Uncertainty principles compared for a linear-plus-quadratic potential in three dimensions

(a) A particle in three dimensions has H = −∇² + V with V = 9r² − 9r (ħ²/2m = 1). E₀ is its lowest energy. Find which inequalities for the kinetic energy T bound E₀, and how well.
(b) E₀ is its lowest energy with angular momentum ℓ = 2. The rest is as in (a).
(c) E₀ is its lowest energy with angular momentum ℓ = 3. The rest is as in (a).

Bounds are rounded outwards (lower ones down, upper ones up). Gaps and percentages come from the rounded numbers as printed.

(a) The ground state has no node, so work among radial states. Here ∇²ψ = ψ″ + 2ψ′/r, with weight r².

The radial field r^q has divergence (q + 2)r^(q − 1), so Cauchy–Schwarz gives 4T⟨r^(2q)⟩ ≥ (q + 2)²⟨r^(q − 1)⟩². The power means ⟨r^k⟩^(1/k) grow with k.

Hardy, q = −1. T ≥ (1/4)⟨1/r²⟩, so H ≥ U = 9r² − 9r + 1/(4r²), and
  r²(U + 3/2) = 9r⁴ − 9r³ + 3r²/2 + 1/4 = 9(r² − r/2 − 1/16)² + (3/8)(r − 3/4)² + 1/256 ≥ 0
gives E₀ ≥ −3/2 = −1.5.

Coulomb, q = 0. With s = 1/⟨1/r⟩, T ≥ 1/s². But ⟨r⟩ ≥ s points the wrong way for −9r, so the minimum of 9s² − 9s + 1/s², about 0.08949, is not shown to be a bound.

Heisenberg, q = 1. With s = √⟨r²⟩, T ≥ 9/(4s²), while ⟨r²⟩ = s² and ⟨r⟩ ≤ s. So ⟨H⟩ ≥ F = 9s² − 9s + 9/(4s²), and
  s²(F − 39/20) = 9s⁴ − 9s³ − 39s²/20 + 9/4 = 9(s² − s/2 − 1/3)² + (9/5)(s − 5/6)² ≥ 0
gives E₀ ≥ 39/20 = 1.95.

Upper bound. The mean energy of any trial state is at least E₀. The state ψ = e^(−a²r²/2) has ⟨rⁿ⁺²⟩/⟨rⁿ⟩ = (n + 3)/(2a²) and ⟨r⟩ = 2/(√π·a), and kinetic energy 3a²/2. So ⟨H⟩ = 3a²/2 + 27/(2a²) − 18/(√π·a), which has a minimum near a = 1.43, and a = 7/5 gives E₀ ≤ 147/50 + 675/98 − 90/(7√π) < 2.574.

So 1.950 ≤ E₀ ≤ 2.574, a gap of 13% of the zero-point energy (4.79). Numerically (uncertified) E₀ ≈ 2.5391. On the same scale the lower bounds −1.500 and 1.950 miss it by 84% and 12%, and the upper by 0.73%.

(b) Writing ψ = r²Yf(r), with Y a spherical harmonic, makes f a radial function in 7 dimensions, with ∇²f = f″ + 6f′/r and weight r⁶.

The radial field r^q has divergence (q + 6)r^(q − 1), so Cauchy–Schwarz gives 4T⟨r^(2q)⟩ ≥ (q + 6)²⟨r^(q − 1)⟩².

Hardy, q = −1. T ≥ (25/4)⟨1/r²⟩, so H ≥ U = 9r² − 9r + 25/(4r²), and
  r²(U − 49/8) = 9r⁴ − 9r³ − 49r²/8 + 25/4 = 9(r² − r/2 − 3/5)² + (97/40)(r − 108/97)² + 37/9700 ≥ 0
gives E₀ ≥ 49/8 = 6.125.

Coulomb, q = 0. With s = 1/⟨1/r⟩, T ≥ 9/s². But ⟨r⟩ ≥ s points the wrong way for −9r, so the minimum of 9s² − 9s + 9/s², about 8.358, is not shown to be a bound.

Heisenberg, q = 1. With s = √⟨r²⟩, T ≥ 49/(4s²), while ⟨r²⟩ = s² and ⟨r⟩ ≤ s. So ⟨H⟩ ≥ F = 9s² − 9s + 49/(4s²), and
  s²(F − 53/5) = 9s⁴ − 9s³ − 53s²/5 + 49/4 = 9(s² − s/2 − 7/8)² + (81/28)(s − 49/36)² + s²/140 ≥ 0
gives E₀ ≥ 53/5 = 10.6.

Upper bound. The state f = e^(−a²r²/2) has ⟨rⁿ⁺²⟩/⟨rⁿ⟩ = (n + 7)/(2a²) and ⟨r⟩ = 16/(5√π·a), and kinetic energy 7a²/2. So ⟨H⟩ = 7a²/2 + 63/(2a²) − 144/(5√π·a), which has a minimum near a = 1.53, and a = 38/25 gives E₀ ≤ 5054/625 + 39375/2888 − 360/(19√π) < 11.031.

So 10.600 ≤ E₀ ≤ 11.031, a gap of 3.2% of the height above the bottom of the well (13.3). Numerically (uncertified) E₀ ≈ 11.0169. On the same scale the lower bounds 6.125 and 10.600 miss it by 37% and 3.1%, and the upper by 0.11%.

(c) Writing ψ = r³Yf(r), with Y a spherical harmonic, makes f a radial function in 9 dimensions, with ∇²f = f″ + 8f′/r and weight r⁸.

The radial field r^q has divergence (q + 8)r^(q − 1), so Cauchy–Schwarz gives 4T⟨r^(2q)⟩ ≥ (q + 8)²⟨r^(q − 1)⟩².

Hardy, q = −1. T ≥ (49/4)⟨1/r²⟩, so H ≥ U = 9r² − 9r + 49/(4r²), and
  r²(U − 53/5) = 9r⁴ − 9r³ − 53r²/5 + 49/4 = 9(r² − r/2 − 7/8)² + (81/28)(r − 49/36)² + r²/140 ≥ 0
gives E₀ ≥ 53/5 = 10.6.

Coulomb, q = 0. With s = 1/⟨1/r⟩, T ≥ 16/s². But ⟨r⟩ ≥ s points the wrong way for −9r, so the minimum of 9s² − 9s + 16/s², about 12.98, is not shown to be a bound.

Heisenberg, q = 1. With s = √⟨r²⟩, T ≥ 81/(4s²), while ⟨r²⟩ = s² and ⟨r⟩ ≤ s. So ⟨H⟩ ≥ F = 9s² − 9s + 81/(4s²), and
  s²(F − 46/3) = 9s⁴ − 9s³ − 46s²/3 + 81/4 = 9(s² − s/2 − 6/5)² + 4(s − 27/20)² + s²/60 ≥ 0
gives E₀ ≥ 46/3 > 15.333.

Upper bound. The state f = e^(−a²r²/2) has ⟨rⁿ⁺²⟩/⟨rⁿ⟩ = (n + 9)/(2a²) and ⟨r⟩ = 128/(35√π·a), and kinetic energy 9a²/2. So ⟨H⟩ = 9a²/2 + 81/(2a²) − 1152/(35√π·a), which has a minimum near a = 1.55, and a = 31/20 gives E₀ ≤ 8649/800 + 16200/961 − 4608/(217√π) < 15.689.

So 15.333 ≤ E₀ ≤ 15.689, a gap of 2.0% of the height above the bottom of the well (17.9). Numerically (uncertified) E₀ ≈ 15.6784. On the same scale the lower bounds 10.600 and 15.333 miss it by 28% and 1.9%, and the upper by 0.059%.